Building the Kantorovich potential of five electrons on 11 sites of a diamond lattice

A finite lattice model has five electrons, at most one per site. With coordinates in units of 1/√3, the sites are A (3,1,0), B (1,3,0), C (2,0,1), D (0,2,1), E (4,2,1), F (2,4,1), G (5,1,2), H (3,3,2), J (2,2,3), K (4,4,3), L (1,3,4). The softened Coulomb pair energy 120/√(r² + 1) is rounded to w = 85, 63, 56, 48, 44, 40, 38 at squared distances r² = 1, 8/3, 11/3, 16/3, 19/3, 8, 9. The mean occupations are ρ = A 0.45, B 0.4, C 0.35, D 0.3, E 0.65, F 0.55, G 0.2, H 0.9, J 0.75, K 0.25, L 0.2. A plan is a mixture of configurations (lists of occupied sites) with these means, and V is the least mean repulsion of any plan. No quantum state with these occupations has less.

The pair energies are
   B  C  D  E  F  G  H  J  K  L
A 63 85 56 85 56 63 63 56 44 40
B    56 85 56 85 40 63 56 44 48
C       63 63 48 56 56 63 40 44
D          48 63 38 56 63 40 56
E             63 85 85 63 63 44
F                44 85 63 63 56
G                   63 56 56 40
H                      85 85 63
J                         63 85
K                            56

Given any potential u on the sites, call a configuration's repulsion minus its sum of u its net energy. If c is the lowest of the 462 net energies, averaging gives V ≥ c + Σ u_i ρ_i. Start from the Hartree potential Σ_{j≠i} w_ij ρ_j, rounded: u = A 288, B 284, C 275, D 274, E 297, F 295, G 276, H 302, J 285, K 285, L 271. The lowest is BCGKL, with c = 480 − 284 − 275 − 276 − 285 − 271 = −911, so V ≥ −911 + 1443.15 = 532.15.

If every lowest configuration has at most k electrons in a set S, but ρ(S) > k, raising u on S by δ gains δ(ρ(S) − k), until a fuller configuration ties. Each step scans many sets for an S with a large gain. It lists the configurations that are lowest, then one that ties with them soonest and its present net energy.
1. S = HJ has ρ = 1.65 but gets none from BCGKL. BCGHL has 1 there, at 529 − 284 − 275 − 276 − 302 − 271 = −879, so δ = 32. Now u = (288, 284, 275, 274, 297, 295, 276, 334, 317, 285, 271), c = −911, V ≥ 584.95.
2. S = ABCDEFHJ has ρ = 4.35 but gets at most 3 from BCGHL, BCGKL. ADFGJ has 4 there, at 558 − 288 − 274 − 295 − 276 − 317 = −892, so δ = 19. Now u = (307, 303, 294, 293, 316, 314, 276, 353, 336, 285, 271), c = −968, V ≥ 610.6.
3. S = EFH has ρ = 2.1 but gets 1 from ADFGJ, ADFJK, BCGHJ, BCGHL. BCEHL has 2 there, at 578 − 303 − 294 − 316 − 353 − 271 = −959, so δ = 9. Now u = (307, 303, 294, 293, 325, 323, 276, 362, 336, 285, 271), c = −977, V ≥ 620.5.
4. S = EFHK has ρ = 2.35 but gets at most 2 from ADFGJ, ADFJK, BCEHL, BCGHJ, BCGHL. CEFJK has 3 there, at 592 − 294 − 325 − 323 − 336 − 285 = −971, so δ = 6. Now u = (307, 303, 294, 293, 331, 329, 276, 368, 336, 291, 271), c = −989, V ≥ 622.6.
5. S = ABEFGHJKL has ρ = 4.35 but gets 4 from ADFJK, BCEHL, CEFJK. ABHJK has 5 there, at 622 − 307 − 303 − 368 − 336 − 291 = −983, so δ = 6. Now u = (313, 309, 294, 293, 337, 335, 282, 374, 342, 297, 277), c = −1013, V ≥ 624.7.
6. S = EHJ has ρ = 2.3 but gets at most 2 from ABHJK, ADFJK, BCEHL, CEFJK. BCEHJ has 3 there, at 646 − 309 − 294 − 337 − 374 − 342 = −1010, so δ = 3. Now u = (313, 309, 294, 293, 340, 335, 282, 377, 345, 297, 277), c = −1019, V ≥ 625.6.
7. S = ADEFH has ρ = 2.85 but gets 2 from ABHJK, BCEHJ, BCEHL, CEFJK. ADFHJ has 4 there, at 646 − 313 − 293 − 335 − 377 − 345 = −1017, so δ = 2/2 = 1. Now u = (314, 309, 294, 294, 341, 336, 282, 378, 345, 297, 277), c = −1021, V ≥ 626.45.
8. S = AE has ρ = 1.1 but gets 1 from ABHJK, ADFHJ, AFGHJ, BCEHJ, BCEHL, CEFJK, DEFJK. ADEFJ has 2 there, at 616 − 314 − 294 − 341 − 336 − 345 = −1014, so δ = 7. Now u = (321, 309, 294, 294, 348, 336, 282, 378, 345, 297, 277), c = −1028, V ≥ 627.15.
9. S = ACDEGHK has ρ = 3.1 but gets 3 from ABHJK, ADEFJ, ADFHJ, AEFJK, AFGHJ, BCEHJ, BCEHL, CEFJK, DEFJK. ADEHJ has 4 there, at 660 − 321 − 294 − 348 − 378 − 345 = −1026, so δ = 2. Now u = (323, 309, 296, 296, 350, 336, 284, 380, 345, 299, 277), c = −1034, V ≥ 627.35.
10. S = EFH has ρ = 2.1 but gets at most 2 from ABHJK, ADEFJ, ADEHJ, ADFHJ, AEFJK, AFGHJ, BCEHJ, BCEHL, CEFJK, DEFJK. CEFHJ has 3 there, at 674 − 296 − 350 − 336 − 380 − 345 = −1033, so δ = 1. Now u = (323, 309, 296, 296, 351, 337, 284, 381, 345, 299, 277), c = −1036, V ≥ 627.45.
11. S = HK has ρ = 1.15 but gets at most 1 from ADEFJ, ADEHJ, ADFHJ, AEFJK, AFGHJ, BCEHJ, BCEHL, CEFHJ, CEFJK, DEFHJ, DEFJK. ABHJK has 2 there, at 622 − 323 − 309 − 381 − 345 − 299 = −1035, so δ = 1. Now u = (323, 309, 296, 296, 351, 337, 284, 382, 345, 300, 277), c = −1037, V ≥ 627.6.
12. S = ABCDEFGHK has ρ = 4.05 but gets 4 from ABHJK, ADEHJ, ADFHJ, AEFJK, AFGHJ, BCEHJ, BCEHL, CEFHJ, CEFJK, DEFHJ, DEFJK. ADFGH has 5 there, at 587 − 323 − 296 − 337 − 284 − 382 = −1035, so δ = 2. Now u = (325, 311, 298, 298, 353, 339, 286, 384, 345, 302, 277), c = −1045, V ≥ 627.7.

The lowest configurations can now be mixed into ρ, and such a plan attains the bound:
probability | configuration | repulsion | sum of u
0.2 | BCEHL | 56 + 56 + 63 + 48 + 63 + 56 + 44 + 85 + 44 + 63 = 578 | 1623
0.15 | ABHJK | 63 + 63 + 56 + 44 + 63 + 56 + 44 + 85 + 85 + 63 = 622 | 1667
0.15 | AFGHJ | 56 + 63 + 63 + 56 + 44 + 85 + 63 + 63 + 56 + 85 = 634 | 1679
0.15 | DEFHJ | 48 + 63 + 56 + 63 + 63 + 85 + 63 + 85 + 63 + 85 = 674 | 1719
0.1 | CEFHJ | 63 + 48 + 56 + 63 + 63 + 85 + 63 + 85 + 63 + 85 = 674 | 1719
0.05 | ADEHJ | 56 + 85 + 63 + 56 + 48 + 56 + 63 + 85 + 63 + 85 = 660 | 1705
0.05 | ADFGH | 56 + 56 + 63 + 63 + 63 + 38 + 56 + 44 + 85 + 63 = 587 | 1632
0.05 | AEFJK | 85 + 56 + 56 + 44 + 63 + 63 + 63 + 63 + 63 + 63 = 619 | 1664
0.05 | BCEHJ | 56 + 56 + 63 + 56 + 63 + 56 + 63 + 85 + 63 + 85 = 646 | 1691
0.05 | DEFJK | 48 + 63 + 63 + 40 + 63 + 63 + 63 + 63 + 63 + 63 = 592 | 1637
Hence V = 0.2·578 + 0.15·622 + 0.15·634 + 0.15·674 + 0.1·674 + 0.05·660 + 0.05·587 + 0.05·619 + 0.05·646 + 0.05·592 = 627.7, which is 93.76 below the mean field, Σ_{i<j} w_ij ρ_i ρ_j ≈ 721.46. Relative to that 93.76, the gap was 102% initially, 7.7% after step 3, 2.2% after step 6, 0.37% after step 9 and 0.11% after step 11.

Other starting points would have given:
trial potential | u, rounded | lowest | V ≥ | gap
zero | 0, 0, 0, 0, 0, 0, 0, 0, 0, 0, 0 | BCGKL | 480 | 158%
the Fermi–Amaldi potential, 4/5 of Σ_{j≠i} w_ij ρ_j | 230, 227, 220, 219, 238, 236, 220, 242, 228, 228, 217 | BCGKL | 522.7 | 112%
the potential of ρ less the one unit of charge nearest the site (its own first) | 241, 233, 224, 221, 267, 257, 211, 294, 263, 221, 204 | BCEHL | 617.35 | 11%